Moments of a positive wave function for a sextic potential in three dimensions

(a) A particle in three dimensions has H = −∇² + V with V = r⁶ + r⁴ − 4r² (ħ²/2m = 1). E₀ is its lowest energy with angular momentum ℓ = 3. Enclose E₀ by the method of Handy and Bessis, with no trial state.
(b) As in (a), with V = r⁶ + 2r⁴ − 4r².

Bounds are rounded outwards (lower ones down, upper ones up). Gaps and percentages come from the rounded numbers as printed.

(a) Writing ψ = r³Yf(r), with Y a spherical harmonic, makes f a radial function in 9 dimensions, with ∇²f = f″ + 8f′/r and weight r⁸.

The lowest eigenfunction f is positive, so μₙ = (r²ⁿ e^(−r⁴/4 − r²/4), f) are moments of a positive measure; set μ₀ = 1. Moving H onto the test function gives Eμₙ = (H(r²ⁿ e^(−r⁴/4 − r²/4)), f), which fixes each next moment.

Eμ₀ = 9μ₀/2 + 27μ₁/4 gives μ₁ = (4E − 18)/27. Now μ₁ ≥ 0, that is E ≥ 4.5.

Eμ₁ = −18μ₀ + 13μ₁/2 + 43μ₂/4 gives μ₂ = (16E² − 176E + 2412)/1161. By Cauchy–Schwarz, μ₀μ₂ − μ₁² ≥ 0, that is −32E² + 180E + 6399 ≥ 0. Its real zeros are near −11.6 and 17.231. It is negative for E ≥ 17.3, so E₀ < 17.3.

Eμ₂ = −44μ₁ + 17μ₂/2 + 59μ₃/4 gives μ₃ = (64E³ − 1248E² + 45904E − 218232)/68499. By Cauchy–Schwarz, μ₁μ₃ − μ₂² ≥ 0, that is −128E⁴ + 2128E³ + 77500E² − 717912E − 5447979 ≥ 0. Its real zeros are near −20.8, −5.21, 13.524 and 29.1. It is negative on [4.5, 13.5], so E₀ > 13.5.

So 13.5 ≤ E₀ ≤ 17.3, a gap of 22% of the height above the bottom of the well (17.6). Numerically (uncertified) E₀ ≈ 15.53. On the same scale the lower bounds 4.5 and 13.5 miss it by 63% and 12%, and the upper by 10%.

(b) The lowest eigenfunction f is positive, so μₙ = (r²ⁿ e^(−r⁴/4 − r²/2), f) are moments of a positive measure; set μ₀ = 1. Moving H onto the test function gives Eμₙ = (H(r²ⁿ e^(−r⁴/4 − r²/2)), f), which fixes each next moment.

Eμ₀ = 9μ₀ + 6μ₁ gives μ₁ = (E − 9)/6. Now μ₁ ≥ 0, that is E ≥ 9.

Eμ₁ = −18μ₀ + 13μ₁ + 10μ₂ gives μ₂ = (E² − 22E + 225)/60. By Cauchy–Schwarz, μ₀μ₂ − μ₁² ≥ 0, that is −E² + 12E + 135 ≥ 0. Its real zeros are near −7.08 and 19.077. It is negative for E ≥ 19.1, so E₀ < 19.1.

Eμ₂ = −44μ₁ + 17μ₂ + 14μ₃ gives μ₃ = (E³ − 39E² + 1039E − 7785)/840. By Cauchy–Schwarz, μ₁μ₃ − μ₂² ≥ 0, that is −E⁴ + 34E³ + 206E² − 8190E − 2025 ≥ 0. Its real zeros are near −15.1, −0.246, 16.791 and 32.5. It is negative on [9, 16.7], so E₀ > 16.7.

So 16.70 ≤ E₀ ≤ 19.10, a gap of 12% of the height above the bottom of the well (19.4). Numerically (uncertified) E₀ ≈ 17.890. On the same scale the lower bounds 9.00 and 16.70 miss it by 46% and 6.1%, and the upper by 6.2%.